Bounds from closed walks for the mass-imbalanced Hubbard model on a chain with hexagons and six sites per cell at n = 1

Spin-½ electrons move on an infinite one-dimensional lattice with sites A, B, C, D, E and F in each cell. Each cell's bonds, with the far end's cell offset in brackets, are of three types:
  α: A–E, B–F
  β: B–D, C–E, C–B(1), D–E(1)
  γ: B–E
Coordination numbers are 1 for A and F, 4 for B and E, and 2 for C and D.

  H = Σ_bonds [−t↑ T↑_ij − t↓ T↓_ij] + Σ_sites U d_i,

with T↑_ij = c†_i↑ c_j↑ + h.c., T↓_ij = c†_i↓ c_j↓ + h.c., n_i = n_i↑ + n_i↓ and d_i = n_i↑ n_i↓. Here t↑ = 1, t↓ = 0.8 and U = 10. There is n = 1 electron per site, with any magnetization, and e is the ground-state energy per site. What do closed walks prove about e and ⟨d⟩?

Bounds are rounded outwards (lower ones down, upper ones up). Gaps come from the printed bounds, as does the percentage after “at least”, which is rounded down.

The Langer–Mattis bound. The lattice is bipartite, so averaging over particle–hole conjugation makes every ⟨n_iσ⟩ = ½. Then b_iσ = (2n_i,−σ − 1)c_iσ has {b, b†} = 1 and ⟨{c, b†}⟩ = 0, so c and b obey Pauli's principle as two orbitals would. Since d = (c†b + b†c)/4 + n_σ/2, H is quadratic in them apart from U/4 per site, and a level ε of the spin-up hopping matrix gives the block [[ε, 25/18], [25/18, 0]] for spin up and 0.8 times that for spin down, with U shared in the ratio of the hoppings. Filling the negative levels gives
  e ≥ 2.5 − avg √(0.81ε² + 6.25),
where avg is the mean over that matrix's spectrum. The Fermi sea of the mean hopping in a staggered magnetic field ±Δ has ⟨d_i⟩ = ¼ − m_i², m_i being its staggered shift of ⟨n_i↑⟩. With |U|m² ≥ 2Δm − Δ²/|U|,
  e ≤ 2.5 + Δ²/10 − avg √(0.81ε² + Δ²).

At wave number k the levels solve ε⁶ − 7ε⁴ + (4 cos k)ε³ + (7 − 2 cos 2k)ε² = 0. Let w count the walks of j steps to each site. Then Σw², averaged over the start, is M_2j = avg ε^2j.
  From A (and likewise F), by j:
    1: 1 on E. Σw² = 1.
    2: 1 on D(−1), A, B, C. Σw² = 4.
    3: 4 on E; 1 on B(−1), C(−1), D, F, B(1). Σw² = 21.
    4: 7 on B; 5 on D(−1), C; 4 on A; 2 on E(−1), E(1); 1 on C(−2), F(−1), D(1), F(1). Σw² = 127.
    5: 21 on E; 9 on B(−1), C(−1), D, B(1); 7 on F; 2 on D(−2), A(−1), A(1), C(1); 1 on E(−2), E(2). Σw² = 832.
    6: 46 on B; 30 on D(−1), C; 22 on E(−1), E(1); 21 on A; 10 on C(−2), D(1); 9 on F(−1), F(1); 3 on B(−2), B(2); 1 on D(−3), A(−2), A(2), C(2). Σw² = 5709.
  From B (and likewise E), by j:
    1: 1 on C(−1), D, E, F. Σw² = 4.
    2: 4 on B; 1 on D(−1), E(−1), A, C, E(1). Σw² = 21.
    3: 7 on E; 5 on C(−1), D; 4 on F; 2 on B(−1), B(1); 1 on D(−2), A(−1), A(1), C(1). Σw² = 127.
    4: 21 on B; 9 on D(−1), E(−1), C, E(1); 7 on A; 2 on C(−2), F(−1), D(1), F(1); 1 on B(−2), B(2). Σw² = 832.
    5: 46 on E; 30 on C(−1), D; 22 on B(−1), B(1); 21 on F; 10 on D(−2), C(1); 9 on A(−1), A(1); 3 on E(−2), E(2); 1 on C(−3), F(−2), D(2), F(2). Σw² = 5709.
    6: 127 on B; 71 on E(−1), E(1); 68 on D(−1), C; 46 on A; 25 on C(−2), D(1); 22 on F(−1), F(1); 15 on B(−2), B(2); 3 on D(−3), A(−2), A(2), C(2); 1 on E(−3), E(3). Σw² = 40281.
  From C (and likewise D), by j:
    1: 1 on E, B(1). Σw² = 2.
    2: 2 on C; 1 on D(−1), A, B, D(1), E(1), F(1). Σw² = 10.
    3: 5 on E, B(1); 2 on D; 1 on B(−1), C(−1), F, A(1), C(1), E(2). Σw² = 60.
    4: 10 on C; 9 on B, E(1); 6 on D(−1), D(1); 5 on A, F(1); 2 on E(−1), B(2); 1 on C(−2), F(−1), A(2), C(2). Σw² = 396.
    5: 30 on E, B(1); 18 on D; 11 on C(−1), C(1); 10 on B(−1), E(2); 9 on F, A(1); 2 on D(−2), A(−1), D(2), F(2); 1 on E(−2), B(3). Σw² = 2746.
    6: 68 on B, E(1); 60 on C; 40 on D(−1), D(1); 30 on A, F(1); 25 on E(−1), B(2); 11 on C(−2), C(2); 10 on F(−1), A(2); 3 on B(−2), E(3); 1 on D(−3), A(−2), D(3), F(3). Σw² = 19562.
So M_2 = (2 × 1 + 2 × 4 + 2 × 2)/6 = 7/3, M_4 = (2 × 4 + 2 × 21 + 2 × 10)/6 = 35/3, M_6 = (2 × 21 + 2 × 127 + 2 × 60)/6 = 208/3, M_8 = (2 × 127 + 2 × 832 + 2 × 396)/6 = 1355/3, M_10 = 9287/3 and M_12 = 65552/3.

In x = ε², the square root has negative even derivatives and positive odd ones. So Gauss's quadrature overestimates its mean, and Radau's, with an extra node at x = 0, underestimates it.
  One Gauss node, at M_2: e ≥ 2.5 − √(0.81 × 7/3 + 6.25) ≥ −0.3531.
  One Radau node, at M_4/M_2 = 5 with weight M_2²/M_4 = 7/15, and Δ = 4.8: 2.5 + 2.304 − (8/15) × 4.8 − (7/15)√(0.81 × 5 + 23.04) gives e ≤ −0.1849.
More nodes are zeros of the orthogonal polynomials P_(j+1) = εP_j − a_j P_(j−1), with a_j = 7/3, 8/3, 99/56, 1711/616, 1040/957, 843689/333645. Each sum is of weight × square root, and its bound is certified from unrounded values.
  Gauss, to M_6: 56x² − 379x + 231 = 0 at 0.67728 and 6.09058; 0.69408 × 2.60741 + 0.30592 × 3.34415 ≈ 2.83279, so e ≥ −0.3328.
  Radau, to M_8, Δ = 4.8: 77x² − 735x + 1387 = 0 at 2.58962 and 6.95583; 0.41120 × 4.80000 + 0.40361 × 5.01374 + 0.18519 × 5.35483 ≈ 4.98902, so e ≤ −0.1850.
  Gauss, to M_10: 87x³ − 925x² + 2207x − 390 = 0 at 0.19186, 3.24903 and 7.19129; 0.49866 × 2.53089 + 0.34691 × 2.98022 + 0.15443 × 3.47490 ≈ 2.83255, so e ≥ −0.3326.
  Radau, to M_12, Δ = 4.8: 11505x³ − 151416x² + 569560x − 575621 = 0 at 1.62827, 4.17788 and 7.35473; 0.37436 × 4.80000 + 0.27270 × 4.93547 + 0.22239 × 5.14044 + 0.13055 × 5.38492 ≈ 4.98901, so e ≤ −0.1850.
Walks of 16, 24 or 32 steps give −0.3326 ≤ e ≤ −0.1850, in <0.1 s. By Radau's rule the lower formula is at most −0.3325.

Anderson's bound instead spreads one cell of H − μN over equivalent terms of an operator h on the sites B0 D0 A1 B1 C1 E1, numbered from 1, and takes its lowest level over all particle numbers. Sites are named by position, so B1 is site B of cell 1. The best weights, at μ = 5, round to
  h = −1.6 T↓_36 − 0.58 T↓_12 − 1.62 T↓_26 − T↓_56 − 0.8 T↓_46 − 2 T↑_36 − 0.73 T↑_12 − 2.05 T↑_26 − 1.22 T↑_56 − T↑_46 + 20 d_3 − 0.18 d_1 + 0.27 d_4 + 19.91 d_6 + 17.98 d_2 + 2.02 d_5 − 10 n_3 + 0.09 n_1 − 0.14 n_4 − 9.95 n_6 − 8.99 n_2 − 1.01 n_5.
With 0, 1, 2, … electrons the lowest levels are about 0.00, −12.75, −22.55, −30.21, −31.30, −31.506, −31.504, −31.506, −31.31, −30.22, −22.56, −12.75, 0.00. The proved minimum gives e ≥ [−31.5058 + 5 × 6]/6 ≥ −0.2510. A separate certificate, not shown, has less rounded coefficients, and its own minimum over all particle numbers gives −0.2507.
Below, U varies, and the best bounds' gap is relative to |upper bound|.
U | Langer–Mattis | cluster | upper bound | gap
2.5 | −0.7275 | −0.7007 | −0.5823 | 20%
5 | −0.5336 | −0.4654 | −0.3491 | 33%
10 | −0.3326 | −0.2507 | −0.1850 | 36%
20 | −0.1820 | −0.1252 | −0.0939 | 33%
40 | −0.0936 | −0.0622 | −0.0471 | 32%
The cluster is better in every row. At large U the two formulas tend to −3.78/|U| and −1.89/|U|.

At U = 10, a matrix-product state of bond dimension 100 improves the upper bound to −0.2261, so at least 27% of the gap between the two 32-step bounds lies on the upper side. Thus −0.2507 ≤ e ≤ −0.2261. The lower bound comes from the separate certificate for the cluster. Since e is concave in U with slope ⟨d⟩, the chord to U = 20 gives ⟨d⟩ ≥ (−0.1252 + 0.2261)/10 ≥ 0.010, and that to U = 5 gives ⟨d⟩ ≤ (−0.2261 + 0.4654)/5 ≤ 0.048. Uncertified, the lower formula's slope is 0.026, and the best trial state has 0.021.